Two unequal rooms joined by two doors

The hard box 0 < x < 14, 0 < y < 10 has a thin hard wall at x = 9, open for 0 < y < 1 and 2 < y < 8. Bound the lowest levels of the continuum −∇².

Bounds, including those on the lowest level's shift, are rounded outwards (lower ones down, upper ones up). Gaps, percentages and the shift come from the printed numbers.

Without the wall, the first levels are 37π²/2450 = 0.1491 and 149π²/4900 = 0.3001. With the doors shut, the first is 181π²/8100 = 0.220543. At energy E, the mode sin qy with q = mπ/10 has κ = √(q² − E), and with unit value at the wall and zero at both ends, its slope drops there by D = κ(coth 9κ + coth 5κ).

Weinstein's method lowers the levels by relaxing ψ = 0 on the wall to the single condition ∫gψ dy = 0. Take g = 3 on (1, 1.25), 3 on (1.25, 1.75), 11 on (1.75, 2), 12 on (8, 8.25) and 2 on (8.25, 10), so that G = ∫g sin qy dy = [3 cos(q) + 8 cos(7q/4) − 11 cos(2q) + 12 cos(8q) − 10 cos(33q/4) − 2 cos(10q)]/q. At E = 0.173:

m | κ | D | G | G²/D ≤
1 | 0.272588i | −0.27393 | 5.0716 | −93.89
2 | 0.4709 | 0.9506 | −0.274 | 0.08
3 | 0.8457 | 1.6918 | 10.0358 | 59.54
4 | 1.186 | 2.372 | −0.562 | 0.14
5 | 1.5147 | 3.029 | 5.329 | 9.38
6 | 1.8385 | 3.677 | −0.934 | 0.24
7 | 2.1594 | 4.319 | −2.884 | 1.93
8 | 2.4786 | 4.957 | −1.393 | 0.40
9 | 2.7967 | 5.593 | −5.397 | 5.21
10 | 3.114 | 6.228 | −1.723 | 0.48

The later terms add at most 12.19, for a total of at most −4.3. A negative total means that the constraint removes the one level below E, so λ₁ ≥ 0.173. From above, let ψ solve −∇²ψ = Eψ in each room. Across the doors it is piecewise linear, with 0 at the ends and 0 at 0.5, 1 at 2.5, 2 at 5 and 1 at 7.5. Its transform is F = [−2 sin(2q) + 8/5 sin(5q/2) + 4/5 sin(5q) + 8/5 sin(15q/2) − 2 sin(8q)]/q². At E = 0.178:

m | κ | D | F | F²D ≤
1 | 0.28161i | −0.3592 | 7.210 | −18.67
3 | 0.8428 | 1.686 | −2.636 | 11.72
5 | 1.513 | 3.026 | −0.593 | 1.07
7 | 2.1583 | 4.317 | 0.153 | 0.11
9 | 2.796 | 5.592 | 0.677 | 2.57
11 | 3.430 | 6.860 | −0.074 | 0.04
13 | 4.062 | 8.124 | −0.316 | 0.82
15 | 4.6935 | 9.387 | −0.138 | 0.18
17 | 5.324 | 10.65 | 0.241 | 0.62
19 | 5.954 | 11.91 | 0.107 | 0.14

The modes that the table skips have F = 0. The later terms add at most 0.69, for a total of at most −0.71. This has the sign of ∫|∇ψ|² − Eψ², so λ₁ ≤ 0.178. With several functions of each kind the sums become matrices, whose negative eigenvalues count the levels. The first row below starts afresh, with a constant g on each piece of wall and a single hat function in each door, and later rows subdivide these, most finely near the wall's tips.

functions g, ψ | λ₁ | λ₂ | λ₃ | λ₄ | λ₁'s gap/shift | time
2, 2 | 0.170 to 0.186 | 0.318 to 0.341 | 0.494 to 0.517 | 0.5530 to 0.5545 | 35% | 0.1 s
8, 7 | 0.1741 to 0.1767 | 0.3240 to 0.3277 | 0.4990 to 0.5040 | 0.5534 to 0.5537 | 5.7% | 0.2 s
15, 16 | 0.17468 to 0.17519 | 0.3247 to 0.3256 | 0.4995 to 0.5003 | 0.5534 to 0.5536 | 1.1% | 0.2 s
32, 35 | 0.174851 to 0.174906 | 0.3250 to 0.3251 | 0.4997 to 0.4999 | 0.5534 to 0.5535 | 0.12% | 0.4 s

The shift of λ₁ from the shut room is 0.04563 to 0.04570, and the table divides by the first. That is 64% of what removing the wall would give, with 70% of it open.